A one-dimensional cluster A₃B₂ with contact forces

The real line holds three bosons A of mass 2 and two bosons B of mass 9. H = Σpᵢ²/2mᵢ + Σgᵢⱼδ(xᵢ − xⱼ) over ten pairs (ħ = 1), where g(AA) = −2, g(AB) = −1 and g(BB) = −1. Is A₃B₂ stable, and where is the bottom E of its spectrum?

Decimal bounds, including those on the margin of stability, are rounded outwards (lower ones down, upper ones up). Percentages come from the printed bounds.

A pair of reduced mass μ has the cusp exp(−κ|x|), with κ = −μg: κ(AA) = 2 × 1 = 2, κ(AB) = 1 × 18/11 = 18/11 and κ(BB) = 1 × 9/2 = 9/2. So A₂ is bound at −½ × 2 × 2 = −2, AB is bound at −½ × 18/11 × 1 = −9/11 and B₂ is bound at −½ × 9/2 × 1 = −9/4.

Hall–Post: the internal kinetic energy is the sum of the pairs' relative ones with weights (mᵢ + mⱼ)/24, and each weight divides that pair's energy. That gives E ≥ −3 × 2/(1/6) − 6 × (9/11)/(11/24) − (9/4)/(3/4) = −6015/121 ≥ −49.7108.

Barta: E is at least the least Hψ/ψ of any positive ψ. The product ψ of the ten cusps cancels every δ, and decays in each gap at the rate a = Σκ of the pairs spanning it. With vᵢ = −∂ᵢ ln ψ/mᵢ, the six orderings up to reflection have
ordering | a | v | Hψ/ψ = −Σ½mv² | probability
AAABB | 80/11, 116/11, 108/11, 207/22 | −40/11, −18/11, 4/11, 1/22, 23/22 | −1600/121 − 324/121 − 16/121 − 9/968 − 4761/968 = −10145/484 | 0.2597
AABAB | 80/11, 116/11, 295/22, 207/22 | −40/11, −18/11, −7/22, 2, 23/22 | −1600/121 − 324/121 − 441/968 − 4 − 4761/968 = −12233/484 | 0.1902
AABBA | 80/11, 116/11, 295/22, 80/11 | −40/11, −18/11, −7/22, 15/22, 40/11 | −1600/121 − 324/121 − 441/968 − 2025/968 − 1600/121 = −15329/484 | 0.2460
ABAAB | 80/11, 295/22, 295/22, 207/22 | −40/11, −15/22, 0, 2, 23/22 | −1600/121 − 2025/968 − 4 − 4761/968 = −11729/484 | 0.1496
ABABA | 80/11, 295/22, 295/22, 80/11 | −40/11, −15/22, 0, 15/22, 40/11 | −1600/121 − 2025/968 − 2025/968 − 1600/121 = −14825/484 | 0.0967
BAAAB | 207/22, 295/22, 295/22, 207/22 | −23/22, −2, 0, 2, 23/22 | −4761/968 − 4 − 4 − 4761/968 = −8633/484 | 0.0578
The least value, in AABBA, proves E ≥ −15329/484 ≥ −31.6715. The probabilities go as 1/Πa, halved for ABABA and BAAAB with no separate mirror image, and averaging with their unrounded values gives E ≤ −25.6605.

The v need not be a gradient. Squaring ∂ᵢ + mᵢvᵢ proves E ≥ −max Σ½mv² whenever the separation speeds of two neighbours, before and after their exchange, add up to at least −2g: 4 for AA, 2 for AB and 2 for BB. The optimum rounds to this, with v reversed and negated in mirror images.
ordering | v | Σ½mv²
AAABB | −4, −2, 0, 0.16, 1.16 | 26.1704
AABAB | −3.72, −1.72, −0.34, 1.5, 1.22 | 26.2648
AABBA | −3.5, −1.5, −0.28, 0.72, 3 | 26.1856
ABAAB | −3.45, −0.87, −0.25, 1.75, 1.31 | 26.156
ABABA | −3.22, −0.78, 0, 0.78, 3.22 | 26.2124
BAAAB | −1.42, −2, 0, 2, 1.42 | 26.1476
In AABBA, for instance, AA has 2 × 2 = 4, AB has 1.22 + 0.78 = 2 with ABABA, BB has 2 × 1 = 2 and BA has 2.28 − 0.28 = 2 with AABAB. Hence E ≥ −26.2648.

For an upper bound, let the rate in a gap depend freely on the two groups that it separates: a = 7 for A–A₂B₂, 10.6 for B–A₃B, 10.6 for A₂–AB₂, 13.9 for AB–A₂B and 10.9 for B₂–A₃.
ordering | probability | v | Σ½mv² | contacts Σga
AAABB | 0.2370 | −3.5, −1.8, −0.15, 1/30, 53/45 | 21.76 | −14 − 21.2 − 10.9 − 10.6 = −56.7
AABAB | 0.1858 | −3.5, −1.8, −11/30, 1.65, 53/45 | 25.06 | −14 − 10.6 − 13.9 − 10.6 = −49.1
AABBA | 0.2814 | −3.5, −1.8, −11/30, 23/30, 3.5 | 30.99 | −14 − 10.6 − 13.9 − 7 = −45.5
ABAAB | 0.1417 | −3.5, −23/30, 0, 1.65, 53/45 | 23.86 | −7 − 13.9 − 27.8 − 10.6 = −59.3
ABABA | 0.1073 | −3.5, −23/30, 0, 23/30, 3.5 | 29.79 | −7 − 13.9 − 13.9 − 7 = −41.8
BAAAB | 0.0468 | −53/45, −1.65, 0, 1.65, 53/45 | 17.93 | −10.6 − 27.8 − 27.8 − 10.6 = −76.8
The unrounded entries give E ≤ −25.8959, and sums of 3, 8 and 24 such functions, with identical particles told apart and then symmetrized, give −25.9564, −26.0191 and −26.0345 (6.7 s).

Against E ≤ −26.0345, relative gaps are 91% for Hall–Post, 22% for Barta and 0.61% for the unrounded v, whose bound is −26.1945 (20 ms). Uncertified, the optimum's multipliers (and the trial state) give probability 0.325 (0.302) to AABBA, 0.208 (0.221) to AAABB and 0.179 (0.182) to AABAB, the trial state's three likeliest orderings, while ⟨δ⟩ is 3.66 (3.61) for AA, 4.03 (4.00) for AB and 6.25 (6.34) for BB.

The same bound on the fragments gives thresholds of at least −14.1638 for B + A₃B, at least −12.3435 for A + A₂B₂, −41/4 for B₂ + A₃, at least −7.0170 for A₂ + AB₂ and at least −5.6879 for AB + A₂B. So A₃B₂ is stable, by at least 11.8707, or about 46% of |E|.